Boundary terms in a cluster bound for the Hubbard model with correlated hopping on the Tasaki square lattice at n = 7/6

Spin-½ electrons move on an infinite two-dimensional lattice with sites A, B and C in each cell. Each cell's bonds, with the far end's cell offset in brackets, are of two types:
  α (base): A–A(1,0), A–A(0,1), with t = 1, κ = 0.2
  β (teeth): A–B, A–C, B–A(1,0), C–A(0,1), with t = 2, κ = 0.4
Coordination numbers are 8 for A, and 2 for B and C.

  H = Σ_bonds [−t T_ij + κ(X_ij + X_ji)] + Σ_sites U d_i,

with T_ij = Σ_σ (c†_iσ c_jσ + h.c.), n_i = n_i↑ + n_i↓, d_i = n_i↑ n_i↓ and X_ij = Σ_σ (c†_iσ c_jσ + h.c.) n_i,−σ. Here U = 4. There are n = 7/6 electrons per site, or 7/2 per cell, and e is the ground-state energy per site.

Take the cluster A00 B00 C00 A01, with sites numbered 1 to 4 in that order. Sites are named by position, so B10 is site B of cell (1,0). Which equalities between the means of equivalent operators raise its lower bound on e most, starting from equal weights?

Bounds are rounded outwards (lower ones down, upper ones up). Gaps and percentages come from the printed numbers.

Averaging a ground state over the lattice's symmetries keeps its energy and gives equivalent terms equal means. The equivalent sites are B ~ C. So if a cluster operator h has the same total coefficient, for each type of term, as one cell of H − μ Σ n_i, then 3e − 3.5μ = ⟨h⟩, which is at least the lowest level λ of h over all sectors of particle number and Sᶻ. Each bound has its own best μ, and a cluster's means refer to a mixture of the lowest states of h with the right density. The cluster has the bonds α 14, β 12 13 34. Equal weights give
  h = −2 T_14 − (8/3)(T_12 + T_13 + T_34) + 2(d_1 + d_4) + 4(d_2 + d_3) + 0.4(X_14 + X_41) + (8/15)(X_12 + X_13 + X_21 + X_31 + X_34 + X_43) − μ[0.5(n_1 + n_4) + (n_2 + n_3)],
and e ≥ −1.7407 at μ ≈ 5.98. The largest sector has 36 states. Some of the means that should agree are (uncertified)
  d_2 0.576, d_3 0.299;
  T_12 1.484, T_13 0.926, T_34 1.339;
  X_12 0.503, X_13 0.338, X_43 0.523;
  X_21 1.198, X_31 0.550, X_34 0.832;
  n_1 0.744, n_4 0.807;
  n_2 1.546, n_3 1.178.

Upper bounds come from trial states. Uncorrelated sites, filled at random so as to minimize just the on-site terms, have energy 2/3. A Hartree–Fock state in a doubled cell (local spins up to 0.28, a net spin of 0.08 per site, densities that differ by up to 0.32 on equivalent sites) gives e ≤ −0.7584. Separate strips holding 5/6 of the bonds, in matrix-product states of bond dimension 50, give e ≤ −0.6997. A gap is the distance from a lower bound to −0.7584, relative to the energy 2/3 + 0.7584 ≈ 1.4251 gained over the uncorrelated sites.

If operators F and G are equivalent in the lattice, a multiple of F − G may be added to h, and the best one forces ⟨F⟩ = ⟨G⟩. We write S_i for the spin at i, Y_ij = Σ_σ (c†_iσ c_jσ + h.c.)(n_i,−σ − n_j,−σ)² and S_ij = ½ c†_i σ c_j + h.c. (σ being the Pauli matrices). For the five types of operator whose means disagree most, among simple ones on up to three orbitals, imposing just the most violated relation gives
  Y_12 − Y_13, with mean 0.684: e ≥ −1.6712;
  X_21 − X_31, with mean 0.648: e ≥ −1.5270;
  T_12 − T_13, with mean 0.558: e ≥ −1.6883;
  n_2 − n_3, with mean 0.368: e ≥ −1.6776;
  n_1 T_34 − n_4 T_13, with mean 0.316: e ≥ −1.7211.
Each step below makes such trials and keeps the best, reoptimizing all coefficients. An arrow is a translation, and ~ another symmetry.
step | F | G | their sites | ⟨F⟩, ⟨G⟩ before | both after | lower bound | its rise as a share of the starting gap
1 | X_21 | X_31 | B00 A00 ~ C00 A00 | 1.198, 0.550 | 0.817 | −1.5270 | 22%
2 | n_2 | n_3 | B00 ~ C00 | 1.720, 1.099 | 1.287 | −1.4465 | 8.2%
3 | T_12 | T_34 | A00 B00 ~ C00 A01 | 1.396, 0.975 | 1.264 | −1.3641 | 8.4%
4 | S_1·S_3 | S_1·S_2 | A00 C00 ~ A00 B00 | −0.154, −0.327 | −0.232 | −1.3299 | 3.5%
5 | Y_12 | Y_34 | A00 B00 ~ C00 A01 | 1.048, 0.828 | 0.935 | −1.3202 | 1.0%
6 | X_41 | X_14 | A01 A00 ~ A00 A01 | 0.112, −0.050 | 0.069 | −1.3172 | 0.3%
7 | X_43 | X_13 | A01 C00 ~ A00 C00 | 0.563, 0.428 | 0.469 | −1.3136 | 0.4%
8 | Y_12 | Y_13 | A00 B00 ~ A00 C00 | 0.974, 0.889 | 0.924 | −1.3123 | 0.1%
9 | n_4 d_3 | n_1 d_2 | A01 C00 ~ A00 B00 | 0.249, 0.203 | 0.230 | −1.3112 | 0.1%
10 | n_2 d_3 | n_3 d_2 | B00 C00 ~ C00 B00 | 0.483, 0.447 | 0.483 | −1.3025 | 0.9%
11 | X_23 | X_32 | B00 C00 ~ C00 B00 | −0.096, −0.146 | −0.181 | −1.2999 | 0.3%
12 | S_3·S_12 | S_2·S_13 | C00 A00 B00 ~ B00 A00 C00 | 0.058, 0.037 | 0.061 | −1.2989 | 0.1%

Steps 4, 5, 8, 9, 10, 11 and 12 bring in operators that h did not contain. Rounded to three decimals, the final certificate, at μ = 6.136, adds to h
  0.391(X_21 − X_31) + 3.184(n_2 − n_3) + 1.13(T_12 − T_34) + 0.862(S_1·S_3 − S_1·S_2) − 0.037(Y_12 − Y_34) + 0.001(X_41 − X_14) + 0.316(X_43 − X_13) + 0.298(Y_12 − Y_13) − 0.118(n_4 d_3 − n_1 d_2) + 1.368(n_2 d_3 − n_3 d_2) + 0.37(X_23 − X_32) + 0.218(S_3·S_12 − S_2·S_13).
With 0, 1, 2, … electrons the lowest levels are about 0.00, −12.30, −22.44, −25.27, −25.373, −25.373, −25.340, −25.09, −24.82. The proved minimum gives e ≥ [−25.3728 + 6.136 × 3.5]/3 ≥ −1.2990. A separate certificate, not shown, has less rounded coefficients, and its own minimum over all particle numbers gives −1.2989.

Optimizing the weights of H's terms imposes 11 relations and gives −1.2905. Whole families, with P_ij = c†_i↑ c†_i↓ c_j↓ c_j↑ + h.c. and R_kij = c†_k↑ c†_k↓ (c_i↓ c_j↑ + c_j↓ c_i↑) + h.c., add to that:
family | more relations | lower bound | share of that gap closed
+ S_i·S_j | 2 | −1.2868 | 0.7%
+ n_k S_i·S_j | 2 | −1.2873 | 0.6%
+ d_k S_i·S_j | 2 | −1.2891 | 0.3%
+ X_ij | 1 | −1.2895 | 0.2%
+ P_ij | 2 | −1.2897 | 0.2%
+ d_k T_ij | 2 | −1.2897 | 0.2%
+ n_i d_j | 6 | −1.2898 | 0.1%
+ d_i d_j | 2 | −1.2898 | 0.1%
+ n_i n_j | 2 | −1.2900 | 0.1%
+ the families on up to two orbitals together | 17 | −1.2865 | 0.8%
+ the families on up to three orbitals together | 29 | −1.2862 | 0.8%
The first eight families' largest mismatches at the optimized weights are S_3·S_4 −0.207 against S_1·S_2 −0.279; n_2 S_1·S_3 −0.299 against n_3 S_1·S_2 −0.390; d_2 S_1·S_3 −0.107 against d_3 S_1·S_2 −0.125; X_32 −0.214 against X_23 −0.279; P_34 0.152 against P_12 0.119; d_2 T_13 0.557 against d_3 T_12 0.529; n_2 d_1 0.113 against n_3 d_4 0.103; d_1 d_2 0.017 against d_3 d_4 0.012.
The families Y_ij, S_k·S_ij, n_k T_ij and R_kij, with eight relations in all, gain next to nothing alone and have no row. The last row took 0.3 s from a warm start, and the twelve chosen relations reach 97% of its gain over their starting point.

The gap 0.5278 of the best bound splits among the terms of H by the difference of their uncertified means:
term | coefficient per site | mean in the bound | in the best trial state | part of the gap
d_i on A | 4/3 | 0.1522 | 0.2286 | 0.1019
d_i on B and C | 8/3 | 0.3697 | 0.3670 | −0.0072
T_ij on α bonds | −2/3 | −0.2692 | 0.2958 | −0.3767
X_ij on α bonds | 4/15 | −0.1043 | 0.1426 | 0.0658
T_ij on β bonds | −8/3 | 1.2712 | 0.9117 | 0.9587
X_ij on β bonds with i on A | 8/15 | 0.5705 | 0.4388 | −0.0702
X_ij on β bonds with i on B and C | 8/15 | 0.8606 | 0.5898 | −0.1444
These approximate parts add up to 0.5279.

Result: −1.2862 ≤ e ≤ −0.7584, a gap of 37%. The lower bound comes from adding the families on up to three orbitals together, by a separate certificate that is not shown.